Three protons and five neutrons in the 0h11/2 shell with a Gaussian force: bounds on the lowest T = 1 level

Three protons and five neutrons occupy one j = 11/2 orbit, a finite basis of 24 states. In MeV,
H = −2 n₀ − 0.86 n₁ − 0.42 n₂ − 0.45 n₃ − 0.22 n₄ − 0.37 n₅ − 0.14 n₆ − 0.41 n₇ − 0.08 n₈ − 0.56 n₉ − 0.04 n₁₀ − 1.28 n₁₁,
where n_J counts the pairs of angular momentum J = 0, …, 11 (isospin 1 for even J, 0 for odd). The pair energies come, scaled and rounded, from an attraction ∝ exp(−r²/μ²) in even partial waves, and a repulsion half as strong in odd ones, with μ = 0.5 in units of the oscillator length. Bound E, the lowest of the 5,238 levels with isospin T = 1 and any total spin I.

After allowing for any numerical error, bounds are rounded outwards (lower ones down, upper ones up), and the certificate's collected terms down. Gaps and percentages come from the printed numbers.

⟨H⟩ depends only on the mean n_J ≥ 0, so minimizing it under any conditions that every state obeys bounds E from below. There are 8·7/2 = 28 pairs, so E ≥ 28·(−2) = −56. Written as a sum over pairs, T² fixes Y = n₀ + n₂ + n₄ + n₆ + n₈ + n₁₀ at T(T + 1)/2 + 3·8·6/8 = 19. These sum rules give −49.52, at n₀ = 19 and n₁₁ = 9.

The square of the rank-k multipole operator (k = 1, …, 11) can't be negative. Recoupled into pairs, it is G_k = 8 + 2 Σ R_k(J) n_J ≥ 0, with R_k(J) = −12(−1)^J{11/2 11/2 J; 11/2 11/2 k} (a 6j symbol). The isovector one (k ≥ 1) is G′_k = 24 + 2 (Σ_(J even) − 3 Σ_(J odd)) R_k(J) n_J ≥ 0. The SO(5) quasi-spin Casimir gives n₀ = [(8 − v)(22 − v)/4 + t(t + 1) − 2]/12 at seniority v and reduced isospin t. State counting allows (v, t) = (2, 1), (2, 0), (4, 2), (4, 1) and (6, 2), with n₀ = 5/2, 7/3, 11/6, 3/2 and 1, and three more, down to 0, so n₀ ≤ 5/2.

Of these 23 inequalities the minimum violates 13. Each step imposes the violated one that raises the bound most. Only the closest runners-up are named, and bounds come from the unrounded minima.
1. Imposing n₀ ≤ 5/2 gives E ≥ −23.45, at n₀ = 5/2, n₂ = 33/2 and n₁₁ = 9. In its place, G₅ (which was −29) would give −31.18, G₁₁ (which was −30) would give −31.66 and G₉ (which was −30) would give −32.63.
2. G₁₁ = 8 − (1352078 n₀ − 1144066 n₁ + 817190 n₂ − 490314 n₃ + 245157 n₄ − 100947 n₅ + 33649 n₆ − 8855 n₇ + 1771 n₈ − 253 n₉ + 23 n₁₀ − n₁₁)/676039 is −16.9 there. Imposing G₁₁ ≥ 0 gives E ≥ −19.41, at n₀ = 5/2, n₁ ≈ 1.76, n₄ = 33/2 and n₁₁ ≈ 7.24. In its place, G′₁ (which was −57) would give −21.26, G₁ (which was −12) would give −21.89 and G₃ (which was −8.0) would give −22.32.
3. G′₁ = 24 − (286 n₀ − 834 n₁ + 262 n₂ − 714 n₃ + 206 n₄ − 498 n₅ + 118 n₆ − 186 n₇ − 2 n₈ + 222 n₉ − 154 n₁₀ + 726 n₁₁)/143 is −31 there. Imposing G′₁ ≥ 0 gives E ≥ −19.35, at n₀ = 5/2, n₁ ≈ 4.85, n₂ ≈ 6.17, n₄ ≈ 10.33 and n₁₁ ≈ 4.15. In its place, G₁ (which was −12) would give −19.39.
4. G′₁₁ = 24 − (1352078 n₀ + 3432198 n₁ + 817190 n₂ + 1470942 n₃ + 245157 n₄ + 302841 n₅ + 33649 n₆ + 26565 n₇ + 1771 n₈ + 759 n₉ + 23 n₁₀ + 3 n₁₁)/676039 is −16.8 there. Imposing G′₁₁ ≥ 0 gives E ≥ −18.39, at n₀ = 5/2, n₁ ≈ 2.36, n₂ ≈ 5.79, n₆ ≈ 0.00930, n₁₀ ≈ 10.70 and n₁₁ ≈ 6.64. In its place, G₁ (which was −26) would give −18.71.
5. G₃ = 8 − (6006 n₀ + 4998 n₁ + 3198 n₂ + 1006 n₃ − 1058 n₄ − 2450 n₅ − 2730 n₆ − 1722 n₇ + 294 n₈ + 2358 n₉ + 2574 n₁₀ − 2178 n₁₁)/3003 is −11 there. Imposing G₃ ≥ 0 gives E ≥ −17.90, at n₀ = 5/2, n₁ ≈ 2.90, n₂ ≈ 3.27, n₆ ≈ 6.92, n₁₀ ≈ 6.31 and n₁₁ ≈ 6.10. In its place, G₅ (which was −5.8) would give −18.02.
6. G′₂ = 24 + (10010 n₀ − 27510 n₁ + 7562 n₂ − 15990 n₃ + 2690 n₄ + 210 n₅ − 2590 n₆ + 13314 n₇ − 5110 n₈ + 12090 n₉ − 550 n₁₀ − 18150 n₁₁)/5005 is −8.4 there. Imposing G′₂ ≥ 0 gives E ≥ −17.70, at n₀ = 5/2, n₁ ≈ 2.37, n₂ ≈ 5.07, n₅ ≈ 1.16, n₆ ≈ 6.36, n₁₀ ≈ 5.07 and n₁₁ ≈ 5.47. In its place, G₅ (which was −8.3) would give −17.71.
7. G₁ = 8 − (286 n₀ + 278 n₁ + 262 n₂ + 238 n₃ + 206 n₄ + 166 n₅ + 118 n₆ + 62 n₇ − 2 n₈ − 74 n₉ − 154 n₁₀ − 242 n₁₁)/143 is −2.77 there. Imposing G₁ ≥ 0 gives E ≥ −17.54, at n₀ = 5/2, n₁ ≈ 2.52, n₂ ≈ 4.20, n₆ ≈ 6.61, n₇ ≈ 0.965, n₁₀ ≈ 5.70 and n₁₁ ≈ 5.51. In its place, G₅ (which was −6.5) would give −17.59.
8. G₅ = 8 − (14586 n₀ + 8466 n₁ − 102 n₂ − 5950 n₃ − 5695 n₄ − 307 n₅ + 4953 n₆ + 4269 n₇ − 2445 n₈ − 5625 n₉ + 4851 n₁₀ − 1089 n₁₁)/7293 is −7.89 there. Imposing G₅ ≥ 0 gives E ≥ −17.42, at n₀ = 5/2, n₁ ≈ 2.36, n₂ ≈ 2.17, n₄ ≈ 5.79, n₅ ≈ 0.934, n₆ ≈ 2.04, n₁₀ ≈ 6.50 and n₁₁ ≈ 5.71.
Now all 23 hold, and G₁₁ and G′₁₁ are no longer tight. For a certificate, subtract the conditions with rounded multipliers, collect terms, and give all 28 pairs the lowest coefficient:
H ≥ H − 1.426 (5/2 − n₀) − 0.09926 G′₁ − 0.129 G₃ − 0.06046 G′₂ − 0.06 G₁ − 0.01784 G₅ − 0.6721 (Y − 19)
≥ 3.7169 − 0.7549 n₀ − 0.7546 n₁ − 0.7546 n₂ − 0.6240 n₃ − 0.7546 n₄ − 0.7546 n₅ − 0.7546 n₆ − 0.7375 n₇ − 0.6860 n₈ − 0.4955 n₉ − 0.7546 n₁₀ − 0.7546 n₁₁
≥ 3.7169 − 28·0.7549 ≥ −17.43. The unrounded certificate, which isn't printed, proves the stronger −17.42.
Leaving out one group at a time, the linear program falls to −19.16 without the G′_k, to −18.42 without seniority and to −18.38 without the odd-rank G_k, and can spare the even-rank G_k.

Trial states in this sector bound E from above. The best T = 1 vector in 8,284 determinants (0.6 s), with n_J ≈ 2.22, 0.74, 1.79, 0.73, 2.46, 0.93, 3.07, 1.26, 3.77, 1.75, 5.69, 3.59, gives E ≤ −14.08. The best vector's excess of 3.35 MeV over −17.43 comes from the certificate's terms (multiplier times value in the unrounded state), led by 0.06046·14.6 for G′₂ (26%), 0.09926·8.34 for G′₁ (25%), 0.2594·1.75 for n₉ (14%), 1.426·0.282 for (5/2 − n₀) (12%) and 0.0689·3.77 for n₈ (8%).

For O of the form a†a†a† (T1) or a†a†a (T2), the three-body terms of O†O + OO† ≥ 0 cancel, which leaves 61 matrix conditions on the n_J, of size ≤ 12. Step 8 violates 25, above all T2 at rank 7/2 and isospin 1/2. That one implies −26 n₀ − 59 n₁ + 57 n₂ − 3 n₃ + 11 n₄ + n₅ + 15 n₆ + 63 n₇ − 12 n₈ + 70 n₉ − 2 n₁₀ − 27 n₁₁ ≥ 0, where step 8 has −152, and this cut alone gives −17.12. With all 61, a minimum (uncertified) has n_J ≈ 2.50, 1.13, 2.42, 0.93, 3.91, 1.08, 2.77, 0.35, 1.53, 0.97, 5.88, 4.55.
conditions | E ≥ | gap | time
sum rules | −49.52 | 752% | <1 ms
linear program | −17.42 | 71% | 4 ms
+ T1 | −17.42 | 71% | 50 ms
+ T2 | −15.92 | 39% | 0.1 s
Gaps to the upper bound are shares of the 4.71 MeV of binding below −9.37, the mean energy of all T = 1 states. So −15.92 ≤ E ≤ −14.08 MeV, with the lower bound from the T2 row, whose own certificate isn't printed.

For 8 nucleons, each isospin has its own value of Y, and so its own two lower bounds and upper bound:
T | levels | linear program | + T1, T2 | E ≤
0 | 3,199 | −19.43 | −17.08 | −16.96
1 | 5,238 | −17.42 | −15.92 | −14.08
2 | 2,526 | −16.41 | −14.32 | −13.96
3 | 487 | −11.70 | −10.91 | −9.29
4 | 33 | −7.25 | −7.25 | −7.24
This proves that T = 0 lies lowest, by at least 1.04 MeV.